Frustration among nine commuting Pauli strings on five qubits

Each site has a spin ½ with Pauli matrices X, Y, Z, and a string is a product of these. Using the relations among its commuting terms, find the lowest eigenvalue E₀ of
  (a) H = −4X₁X₂ − 2X₁Z₃ − 2X₁X₄ − 5X₁Y₅ − 3X₂Z₃ − 4X₂X₄ − 2X₂Y₅ − 4Z₃X₄ + 4X₄Y₅
  (b) H = −5Z₁Z₂ − 2Z₁Z₃ − 5Z₁X₄ − 3Z₁X₅ + 2Z₂Z₃ + 4Z₂X₄ − 3Z₃X₄ − 3Z₃X₅ − 2X₄X₅
  (c) H = −2X₁X₂ + 2X₁Z₃ + X₁Y₅ − 2X₂Z₃ − 2X₂X₄ + 2X₂Y₅ − 2Z₃X₄ − 2Z₃Y₅ − 2X₄Y₅
  (d) H = 4X₁Z₂ − 4X₁X₃ − 4X₁Z₄ + 5X₁Y₅ + 2Z₂X₃ − 2Z₂Z₄ − 5Z₂Y₅ + 2X₃Z₄ + 4X₃Y₅

(a) Give each string the sign that H favours: g₁ = X₁X₂, g₂ = X₁Z₃, g₃ = X₁X₄, g₄ = X₁Y₅, g₅ = X₂Z₃, g₆ = X₂X₄, g₇ = X₂Y₅, g₈ = Z₃X₄, g₉ = −X₄Y₅. With the projectors uₖ = (1 − gₖ)/2,
  H = −30 + 8u₁ + 4u₂ + 4u₃ + 10u₄ + 6u₅ + 8u₆ + 4u₇ + 8u₈ + 8u₉.

Where a product is −1, at least one factor is −1. Among the frustrated products are
  g₃g₄g₉ = (X₄Y₅)(−X₄Y₅) = −1, so u₃ + u₄ + u₉ ≥ 1
  g₆g₇g₉ = (X₄Y₅)(−X₄Y₅) = −1, so u₆ + u₇ + u₉ ≥ 1
With weights 4 and 4 they add up to 4u₃ + 4u₄ + 4u₆ + 4u₇ + 8u₉ ≥ 8. No coefficient exceeds H's, so E₀ ≥ −30 + 8 = −22.

The strings g₁, g₂, g₃ and g₄ are independent, so some state has g₁ = g₂ = g₃ = g₄ = 1. In it
  g₅ = g₁g₂ = 1
  g₆ = g₁g₃ = 1
  g₇ = g₁g₄ = 1
  g₈ = g₂g₃ = 1
  g₉ = −g₃g₄ = −1
It pays for g₉, and has energy −30 + 8 = −22. The bounds meet, so E₀ = −22.

(b) Let g₁ = Z₁Z₂, g₂ = Z₁Z₃, g₃ = Z₁X₄, g₄ = Z₁X₅, g₅ = −Z₂Z₃, g₆ = −Z₂X₄, g₇ = Z₃X₄, g₈ = Z₃X₅, g₉ = X₄X₅. Then
  H = −29 + 10u₁ + 4u₂ + 10u₃ + 6u₄ + 4u₅ + 8u₆ + 6u₇ + 6u₈ + 4u₉.

Among the frustrated products are
  g₁g₂g₅ = (Z₂Z₃)(−Z₂Z₃) = −1, so u₁ + u₂ + u₅ ≥ 1
  g₁g₃g₆ = (Z₂X₄)(−Z₂X₄) = −1, so u₁ + u₃ + u₆ ≥ 1
With weights 2 and 8 they add up to 10u₁ + 2u₂ + 8u₃ + 2u₅ + 8u₆ ≥ 10, so E₀ ≥ −29 + 10 = −19.

The strings g₁, g₂, g₃ and g₄ are independent, so some state has g₁ = −1, g₂ = g₃ = g₄ = 1. In it
  g₅ = −g₁g₂ = 1
  g₆ = −g₁g₃ = 1
  g₇ = g₂g₃ = 1
  g₈ = g₂g₄ = 1
  g₉ = g₃g₄ = 1
It pays for g₁, and has energy −29 + 10 = −19. The bounds meet, so E₀ = −19.

(c) Let g₁ = X₁X₂, g₂ = −X₁Z₃, g₃ = −X₁Y₅, g₄ = X₂Z₃, g₅ = X₂X₄, g₆ = −X₂Y₅, g₇ = Z₃X₄, g₈ = Z₃Y₅, g₉ = X₄Y₅. Then
  H = −17 + 4u₁ + 4u₂ + 2u₃ + 4u₄ + 4u₅ + 4u₆ + 4u₇ + 4u₈ + 4u₉.

Among the frustrated products are
  g₁g₂g₄ = (−X₂Z₃)(X₂Z₃) = −1, so u₁ + u₂ + u₄ ≥ 1
  g₅g₆g₉ = (−X₄Y₅)(X₄Y₅) = −1, so u₅ + u₆ + u₉ ≥ 1
With weights 4 and 4 they add up to 4u₁ + 4u₂ + 4u₄ + 4u₅ + 4u₆ + 4u₉ ≥ 8, so E₀ ≥ −17 + 8 = −9.

The strings g₁, g₂, g₃ and g₅ are independent, so some state has g₁ = g₂ = g₃ = 1, g₅ = −1. In it
  g₄ = −g₁g₂ = −1
  g₆ = g₁g₃ = 1
  g₇ = −g₁g₂g₅ = 1
  g₈ = g₂g₃ = 1
  g₉ = −g₁g₃g₅ = 1
It pays for g₄ and g₅, and has energy −17 + 4 + 4 = −9. The bounds meet, so E₀ = −9.

(d) Let g₁ = −X₁Z₂, g₂ = X₁X₃, g₃ = X₁Z₄, g₄ = −X₁Y₅, g₅ = −Z₂X₃, g₆ = Z₂Z₄, g₇ = Z₂Y₅, g₈ = −X₃Z₄, g₉ = −X₃Y₅. Then
  H = −32 + 8u₁ + 8u₂ + 8u₃ + 10u₄ + 4u₅ + 4u₆ + 10u₇ + 4u₈ + 8u₉.

Among the frustrated products are
  g₁g₃g₆ = (−Z₂Z₄)(Z₂Z₄) = −1, so u₁ + u₃ + u₆ ≥ 1
  g₂g₃g₈ = (X₃Z₄)(−X₃Z₄) = −1, so u₂ + u₃ + u₈ ≥ 1
With weights 4 and 4 they add up to 4u₁ + 4u₂ + 8u₃ + 4u₆ + 4u₈ ≥ 8, so E₀ ≥ −32 + 8 = −24.

The strings g₁, g₂, g₃ and g₄ are independent, so some state has g₁ = g₂ = g₃ = g₄ = 1. In it
  g₅ = g₁g₂ = 1
  g₆ = −g₁g₃ = −1
  g₇ = g₁g₄ = 1
  g₈ = −g₂g₃ = −1
  g₉ = g₂g₄ = 1
It pays for g₆ and g₈, and has energy −32 + 4 + 4 = −24. The bounds meet, so E₀ = −24.